Order of two Bloch levels at A in a tetragonal lattice with space group P4₂/nnm

A particle in the infinite continuum has H = −∇² + V, with

V = −0.4 C₁ − 0.6 C₂
C₁ = sin x sin z − sin y sin z
C₂ = cos x cos y cos z

The coordinates are the phases bᵢ·r of the cell's reciprocal basis, so ∇² = ∂x² + ∂y² + 1.5∂z², with energies in units of ħ²b₁²/2m. Reciprocal vectors G = (h, j, l) have integer entries, and |G|² = h² + j² + 1.5l².

At Bloch vector k = (1/2, 1/2, 1/2), sector A is even under (x, y, z) → (−y, −x, z), (x + π, y + π, −z) and (y + π, x + π, z). Sector B is even under (−x + π, y, −z + π), and odd under (x + π, −y, z + π) and (−x, y + π, z + π). Bound their lowest levels, E_A and E_B, and Δ = E_B − E_A.

Bounds are rounded outwards (lower ones down, upper ones up), and each term in a sum's upper bound is rounded up. Percentages and bounds on Δ come from the printed numbers.

Term by term V ≥ −(0.4×2 + 0.6×1) = −1.4, and subdividing the cell proves V ≥ v = −0.801.

Sector A has symmetrized waves of kinetic energy 0.875, 2.875, 2.875, …, of which eight are needed.

function | kinetic energy t | mean square
f₁ = cos(x/2 − y/2) cos(z/2) | 0.875 | 1/4
f₂ = cos(3x/2 + y/2) cos(z/2) + cos(x/2 + 3y/2) cos(z/2) | 2.875 | 1/2
f₃ = sin(3x/2 − y/2) sin(z/2) + sin(x/2 − 3y/2) sin(z/2) | 2.875 | 1/2
f₄ = cos(x/2 − y/2) cos(3z/2) | 3.875 | 1/4
f₅ = cos(3x/2 − 3y/2) cos(z/2) | 4.875 | 1/4
f₆ = cos(3x/2 + y/2) cos(3z/2) + cos(x/2 + 3y/2) cos(3z/2) | 5.875 | 1/2
f₇ = sin(3x/2 − y/2) sin(3z/2) + sin(x/2 − 3y/2) sin(3z/2) | 5.875 | 1/2
f₈ = cos(3x/2 − 3y/2) cos(3z/2) | 7.875 | 1/4

C₁f₁ = (1/4) f₃ + (1/4) f₇
C₂f₁ = (1/8) f₁ + (1/8) f₂ + (1/8) f₄ + (1/8) f₅ + (1/8) f₆ + (1/8) f₈
Vf₁ = −0.075 f₁ − 0.075 f₂ − 0.1 f₃ − 0.075 f₄ − 0.075 f₅ − 0.075 f₆ − 0.1 f₇ − 0.075 f₈

So f₁ has energy θ = 0.875 − 0.075 = 0.8, and squared couplings (after normalization) w₂ = 0.075²×2 = 0.01125, w₃ = 0.1²×2 = 0.02, w₄ = 0.075² = 0.005625, w₅ = 0.075² = 0.005625, w₆ = 0.075²×2 = 0.01125, w₇ = 0.1²×2 = 0.02 and w₈ = 0.075² = 0.005625. Orthogonal to f₁, H ≥ t + v ≥ 2.875 − 0.801 = 2.074. By the Schur complement, any E below 2.074 with Σ w/(t + v − E) ≤ θ − E is a lower bound. At E = 0.763 the sum is 0.03125/1.311 + 0.005625/2.311 + 0.005625/3.311 + 0.03125/4.311 + 0.005625/6.311 ≤ 0.0239 + 0.0025 + 0.0017 + 0.0073 + 0.0009 = 0.0363, and θ − E = 0.037, so E_A ≥ 0.763. Temple's inequality, with variance Σw = 0.079375 and the second level at least 2.074, gives 0.8 − 0.079375/1.274 ≥ 0.737. V averages 0.075 in f₃, so f₁ + u f₃ has energy (0.8 − 0.4 u + 5.9 u²)/(1 + 2 u²), and u = 0.046 gives E_A ≤ 0.791.

Sector B starts at t = 0.875, 2.875, 2.875, …, of which eight are needed.

function | t | mean square
g₁ = sin(x/2 + y/2) cos(z/2) + cos(x/2 − y/2) sin(z/2) | 0.875 | 1/2
g₂ = cos(3x/2 + y/2) sin(z/2) − sin(3x/2 − y/2) cos(z/2) | 2.875 | 1/2
g₃ = cos(x/2 + 3y/2) sin(z/2) + sin(x/2 − 3y/2) cos(z/2) | 2.875 | 1/2
g₄ = sin(x/2 + y/2) cos(3z/2) − cos(x/2 − y/2) sin(3z/2) | 3.875 | 1/2
g₅ = sin(3x/2 + 3y/2) cos(z/2) − cos(3x/2 − 3y/2) sin(z/2) | 4.875 | 1/2
g₆ = cos(3x/2 + y/2) sin(3z/2) + sin(3x/2 − y/2) cos(3z/2) | 5.875 | 1/2
g₇ = cos(x/2 + 3y/2) sin(3z/2) − sin(x/2 − 3y/2) cos(3z/2) | 5.875 | 1/2
g₈ = sin(3x/2 + 3y/2) cos(3z/2) + cos(3x/2 − 3y/2) sin(3z/2) | 7.875 | 1/2

C₁g₁ = −(1/4) g₂ + (1/4) g₃ − (1/4) g₆ + (1/4) g₇
C₂g₁ = −(1/8) g₁ − (1/8) g₂ − (1/8) g₃ − (1/8) g₄ + (1/8) g₅ + (1/8) g₆ + (1/8) g₇ + (1/8) g₈
Vg₁ = 0.075 g₁ + 0.175 g₂ − 0.025 g₃ + 0.075 g₄ − 0.075 g₅ + 0.025 g₆ − 0.175 g₇ − 0.075 g₈

Here θ = 0.875 + 0.075 = 0.95, and w₂ = 0.175² = 0.030625, w₃ = 0.025² = 0.000625, w₄ = 0.075² = 0.005625, w₅ = 0.075² = 0.005625, w₆ = 0.025² = 0.000625, w₇ = 0.175² = 0.030625 and w₈ = 0.075² = 0.005625. E must stay below 2.875 − 0.801 = 2.074. At E = 0.91 the sum is 0.03125/1.164 + 0.005625/2.164 + 0.005625/3.164 + 0.03125/4.164 + 0.005625/6.164 ≤ 0.0269 + 0.0026 + 0.0018 + 0.0076 + 0.0010 = 0.0399, and θ − E = 0.04, so E_B ≥ 0.91. Temple's inequality, with variance Σw = 0.079375, gives 0.95 − 0.079375/1.124 ≥ 0.879. V averages 0.1 in g₂, so g₁ + u g₂ has energy (0.95 + 0.35 u + 2.975 u²)/(1 + u²), and u = −0.086 gives E_B ≤ 0.935.

So far 0.119 ≤ Δ ≤ 0.172, which already puts A lower. Now let P project on a sector's n functions of least kinetic energy, listed above or not. Ritz's upper bound ignores the rest. Schur's lower bound keeps the couplings to them, but lowers V to −0.801 among them. Aronszajn's lowers W = V + 0.801 ≥ 0 to WP(PWP)⁻¹PW, and also bounds the second level, which Temple's inequality needs.

sector | n | Ritz (upper) | Schur | Aronszajn | Temple | (upper − best lower)/splitting | time
A | 1 | 0.800 | 0.763 | 0.765 | 0.737 | 23% | 6 ms
A | 3 | 0.785 | 0.771 | 0.772 | 0.758 | 8.7% | 4 ms
A | 7 | 0.7753 | 0.7740 | 0.7740 | 0.7714 | 0.87% | 5 ms
A | 19 | 0.7742148 | 0.7742066 | 0.7742067 | 0.7741586 | 0.0054% | 6 ms
A | 46 | 0.77420714 | 0.77420712 | 0.77420712 | 0.77420707 | 1.3×10⁻⁵% | 10 ms
B | 1 | 0.950 | 0.910 | 0.912 | 0.879 | 25% | 4 ms
B | 3 | 0.935 | 0.921 | 0.921 | 0.907 | 9.4% | 5 ms
B | 7 | 0.92448 | 0.92375 | 0.92375 | 0.92187 | 0.49% | 5 ms
B | 19 | 0.9238446 | 0.9238368 | 0.9238369 | 0.9237868 | 0.0051% | 5 ms
B | 46 | 0.92383732 | 0.92383730 | 0.92383730 | 0.92383723 | 1.3×10⁻⁵% | 10 ms

Hence 0.14963016 ≤ Δ ≤ 0.14963020, and A is lower. Among all the levels at this k (uncertified), E_A is shared by bands 3 and 4 and E_B is shared by bands 5 and 6.

First-order perturbation theory gives Δ = 0.15. Second order gives 0.8 − 0.03125/2 − 0.005625/3 − 0.005625/4 − 0.03125/5 − 0.005625/7 ≈ 0.77404 for A, which is provably too low, by about 0.11% of |Δ|. For B it gives 0.95 − 0.03125/2 − 0.005625/3 − 0.005625/4 − 0.03125/5 − 0.005625/7 ≈ 0.92404, which is provably too high, by about 0.14% of |Δ|.

Against E_B ≈ 0.9238373, at n = 7 the Ritz value, 0.9244796, is 0.0006423 too high and the Schur bound, 0.9237547, is 0.0000826 too low. The omitted part of the state has mean kinetic energy 8.0 and mean potential 0.001 (uncertified), where the bound assumes −0.801. Giving every omitted function the least of their kinetic energies, 6.875, makes the Schur bound 0.9235794, which multiplies its error by 3.1. Using the floor −1.4 instead makes the Schur bound 0.9236785, which multiplies its error by 1.9.